Where Temple's bound loses for ¹Σg⁺, ³Σu⁺ and ¹Σu⁺ in two electrons on charges 3/2, 1/2 and 3/2 (line, R = 2.5 bohr)

Two electrons move in the continuum around fixed point charges: X(1), X(2) and X(3) lie on a line in that order, with spacing R, where R = 2.5. In atomic units Ĥ = h₁ + h₂ + 1/r₁₂, with h = −∇²/2 − (3/2)/r_X(1) − (1/2)/r_X(2) − (3/2)/r_X(3). Energies omit the Coulomb energy among the centres, 2·(3/4)/2.5 + (9/4)/5 = 1.05. The point group is D∞h, of whose rotations about the z axis only multiples of 45° are used to sort the states. In each of the sectors ¹Σg⁺ (totally symmetric), ³Σu⁺ (transforming like z) and ¹Σu⁺, the levels are E₀ ≤ E₁ ≤ …, with each multiplet counted once. How is a trial function's residual spread over kinetic energy, and what does weighting it gain?

Bounds are rounded outwards (lower ones and ρ down, upper ones up), and gaps and percentages come from the printed numbers. Gaps, w and w·m are rounded up, and shares of ‖r‖² down.

Certified lower bounds on the levels of h include −1.6499 (1σg), −1.6226 (1σu), −1.0235 (2σg) and −0.6485 (3σg). Their sums bound the levels of Ĥ, as the repulsion is positive. Bazley's projection, 1/r₁₂ ≥ (Q r₁₂ Q)⁻¹ with Q spanned by the pairs of 30 orbitals, restores part of it:

sector | some low configurations without repulsion | Bazley's E₀ ≥ | Bazley's E₁ ≥
¹Σg⁺ | (1σg)² −3.2998, (1σu)² −3.2452, 1σg 2σg −2.6734 | −3.0619 | −2.5575
³Σu⁺ | 1σg 1σu −3.2725, 1σu 2σg −2.6461, 1σu 3σg −2.2711 | −3.0607 | −2.3117
¹Σu⁺ | 1σg 1σu −3.2725, 1σu 2σg −2.6461, 1σu 3σg −2.2711 | −2.5611 | −2.2366

For a normalized ψ of K symmetrized correlated Gaussians, λ = ⟨Ĥ⟩ is an upper bound and r = (Ĥ − λ)ψ is the residual. If λ < ρ ≤ E₁, then (Ĥ − E₀)(Ĥ − ρ) ≥ 0, which gives Temple's E₀ ≥ λ − ‖r‖²/(ρ − λ). Even with half its kinetic energy, h is certified to stay above −3.3. So with T the electrons' kinetic energy and any s > 0, Ĥ + c ≥ (T + s)/2 for c = 6.6 + s/2. Dividing the product by Ĥ + c discounts the residual's short wavelengths, and gives the weighted bound E₀ ≥ λ − μ(ρ + c)/(ρ − λ) for a certified μ ≥ 2⟨r|(T + s)⁻¹|r⟩. Both norms are rounded up far enough to cover the rounding of λ.

Both norms come from m(t) = ⟨r|exp(−tT)|r⟩, in which kinetic energies above about 1/t are damped: ‖r‖² = m(0), and μ must be at least 2∫exp(−st)m(t)dt over t > 0. That integrand is convex, so trapezoids overestimate it, and any μ ≥ Σ w·m will do. The weight w is exp(−st) times the lengths of the intervals beside t, with 2/s for the unbounded one. Each sector's first table has m for several bases, and that sum for the largest, all rounded up. Its second compares some smaller bases' gaps with their error, estimated by the height δ of their λ above the best one.

¹Σg⁺ has ρ = −2.558, s = 2 and c = 7.6:

t | m, K = 8 | m, K = 32 | m, K = 128 | w | w·m
0 | 0.868 | 0.154 | 0.0267 | 1.00×10⁻⁶ | 2.67×10⁻⁸
1×10⁻⁶ | not computed | not computed | 0.00351 | 5.00×10⁻⁶ | 1.76×10⁻⁸
5×10⁻⁶ | not computed | not computed | 0.000882 | 1.90×10⁻⁵ | 1.68×10⁻⁸
2×10⁻⁵ | not computed | 0.0358 | 0.000341 | 9.50×10⁻⁵ | 3.24×10⁻⁸
0.0001 | not computed | 0.0118 | 0.000110 | 0.000480 | 5.28×10⁻⁸
0.0005 | 0.245 | 0.00436 | 3.33×10⁻⁵ | 0.00190 | 6.33×10⁻⁸
0.002 | 0.0723 | 0.00166 | 1.01×10⁻⁵ | 0.00947 | 9.57×10⁻⁸
0.01 | 0.0174 | 0.000401 | 2.39×10⁻⁶ | 0.0471 | 1.13×10⁻⁷
0.05 | 0.00439 | 9.13×10⁻⁵ | 5.15×10⁻⁷ | 0.172 | 8.86×10⁻⁸
0.2 | 0.00112 | 2.16×10⁻⁵ | 7.92×10⁻⁸ | 0.637 | 5.05×10⁻⁸
1 | 0.000143 | 2.01×10⁻⁶ | 4.75×10⁻⁹ | 0.244 | 1.16×10⁻⁹

The sum is at most 5.59×10⁻⁷. With μ = 5.59×10⁻⁷ and λ = −3.06109120 the gap is 5.59×10⁻⁷·5.042/0.50309120 ≤ 0.00000561, against Temple's 0.0267/0.50309120 ≤ 0.0531. So E₀ ∈ [−3.06109681, −3.06109120].

K | λ | δ | ‖r‖² | μ | Temple gap/δ | weighted gap/δ
2 | −3.008 | 0.0531 | 2.72 | 0.102 | 114 | 22
4 | −3.047 | 0.0141 | 1.82 | 0.0284 | 264 | 21
8 | −3.0591 | 0.00199 | 0.868 | 0.00392 | 870 | 20
16 | −3.06070 | 0.000391 | 0.412 | 0.000822 | 2096 | 21
32 | −3.061056 | 3.52×10⁻⁵ | 0.154 | 8.50×10⁻⁵ | 8697 | 24

³Σu⁺ has ρ = −2.312, s = 2 and c = 7.6:

t | m, K = 8 | m, K = 32 | m, K = 128 | w | w·m
0 | 0.849 | 0.151 | 0.0273 | 1.00×10⁻⁶ | 2.73×10⁻⁸
1×10⁻⁶ | not computed | not computed | 0.00353 | 5.00×10⁻⁶ | 1.77×10⁻⁸
5×10⁻⁶ | not computed | not computed | 0.000668 | 1.90×10⁻⁵ | 1.27×10⁻⁸
2×10⁻⁵ | not computed | 0.0331 | 0.000214 | 9.50×10⁻⁵ | 2.04×10⁻⁸
0.0001 | not computed | 0.00980 | 5.71×10⁻⁵ | 0.000480 | 2.75×10⁻⁸
0.0005 | 0.231 | 0.00301 | 1.81×10⁻⁵ | 0.00190 | 3.44×10⁻⁸
0.002 | 0.0660 | 0.000975 | 6.48×10⁻⁶ | 0.00947 | 6.14×10⁻⁸
0.01 | 0.0158 | 0.000232 | 1.97×10⁻⁶ | 0.0471 | 9.28×10⁻⁸
0.05 | 0.00392 | 5.42×10⁻⁵ | 3.97×10⁻⁷ | 0.172 | 6.83×10⁻⁸
0.2 | 0.000927 | 1.21×10⁻⁵ | 5.33×10⁻⁸ | 0.637 | 3.40×10⁻⁸
1 | 0.000104 | 1.11×10⁻⁶ | 3.72×10⁻⁹ | 0.244 | 9.08×10⁻¹⁰

The sum is at most 3.98×10⁻⁷. With μ = 3.98×10⁻⁷ and λ = −3.05996252 the gap is 3.98×10⁻⁷·5.288/0.74796252 ≤ 0.00000282, against Temple's 0.0273/0.74796252 ≤ 0.0365. So E₀ ∈ [−3.05996534, −3.05996252].

K | λ | δ | ‖r‖² | μ | Temple gap/δ | weighted gap/δ
2 | −3.008 | 0.0520 | 2.72 | 0.102 | 75 | 15
4 | −3.046 | 0.0140 | 1.82 | 0.0278 | 177 | 14
8 | −3.0583 | 0.00166 | 0.849 | 0.00354 | 685 | 15
16 | −3.05969 | 0.000273 | 0.393 | 0.000605 | 1925 | 16
32 | −3.059940 | 2.25×10⁻⁵ | 0.151 | 5.42×10⁻⁵ | 8973 | 17

¹Σu⁺ has ρ = −2.237, s = 2 and c = 7.6:

t | m, K = 16 | m, K = 64 | m, K = 256 | w | w·m
0 | 0.498 | 0.0848 | 0.0185 | 5.00×10⁻⁶ | 9.25×10⁻⁸
5×10⁻⁶ | not computed | not computed | 0.000697 | 2.00×10⁻⁵ | 1.40×10⁻⁸
2×10⁻⁵ | not computed | not computed | 0.000216 | 9.50×10⁻⁵ | 2.06×10⁻⁸
0.0001 | not computed | 0.00984 | 6.82×10⁻⁵ | 0.000480 | 3.28×10⁻⁸
0.0005 | 0.138 | 0.00374 | 2.62×10⁻⁵ | 0.00190 | 4.98×10⁻⁸
0.002 | 0.0559 | 0.00121 | 1.11×10⁻⁵ | 0.00947 | 1.06×10⁻⁷
0.01 | 0.0214 | 0.000312 | 3.95×10⁻⁶ | 0.0471 | 1.87×10⁻⁷
0.05 | 0.00610 | 7.13×10⁻⁵ | 9.95×10⁻⁷ | 0.172 | 1.72×10⁻⁷
0.2 | 0.00130 | 1.53×10⁻⁵ | 1.54×10⁻⁷ | 0.637 | 9.81×10⁻⁸
1 | 0.000102 | 1.14×10⁻⁶ | 7.41×10⁻⁹ | 0.244 | 1.81×10⁻⁹

The sum is at most 7.75×10⁻⁷. With μ = 7.75×10⁻⁷ and λ = −2.5289306 the gap is 7.75×10⁻⁷·5.363/0.2919306 ≤ 0.0000143, against Temple's 0.0185/0.2919306 ≤ 0.0634. So E₀ ∈ [−2.5289449, −2.5289306].

K | λ | δ | ‖r‖² | μ | Temple gap/δ | weighted gap/δ
1 | −2.324 | 0.205 | 1.96 | 0.301 | 110 | 91
2 | −2.456 | 0.0729 | 1.79 | 0.105 | 112 | 35
4 | −2.495 | 0.0339 | 1.47 | 0.0588 | 168 | 36
8 | −2.518 | 0.0109 | 0.956 | 0.0185 | 312 | 32
16 | −2.5268 | 0.00213 | 0.498 | 0.00396 | 807 | 34

At most 2.72 m(t) of ‖r‖² can lie at kinetic energies T < 1/t, so the rest lies higher. That share is shown for the largest basis, using a lower bound on its ‖r‖². The table also gives the factors by which the error and the two norms fall as K grows, and the enclosure's width relative to the ionization energy (the ion's ground energy, from a separate trial function, less this level's upper bound: −1.650 + 3.061 = 1.411 for ¹Σg⁺, −1.650 + 3.059 = 1.409 for ³Σu⁺, −1.650 + 2.528 = 0.878 for ¹Σu⁺).

sector | share of ‖r‖² | K | δ falls by | μ by | ‖r‖² by | width | seconds for the largest basis
¹Σg⁺ | 1 − 2.72·0.000882/0.0265 ≥ 90% at T > 200000 | 8 → 32 | 57 | 46 | 5.6 | 0.00040% | 17
³Σu⁺ | 1 − 2.72·0.000668/0.0271 ≥ 93% at T > 200000 | 8 → 32 | 74 | 65 | 5.6 | 0.00020% | 14
¹Σu⁺ | 1 − 2.72·0.000697/0.0184 ≥ 89% at T > 200000 | 4 → 16 | 16 | 15 | 3.0 | 0.0016% | 50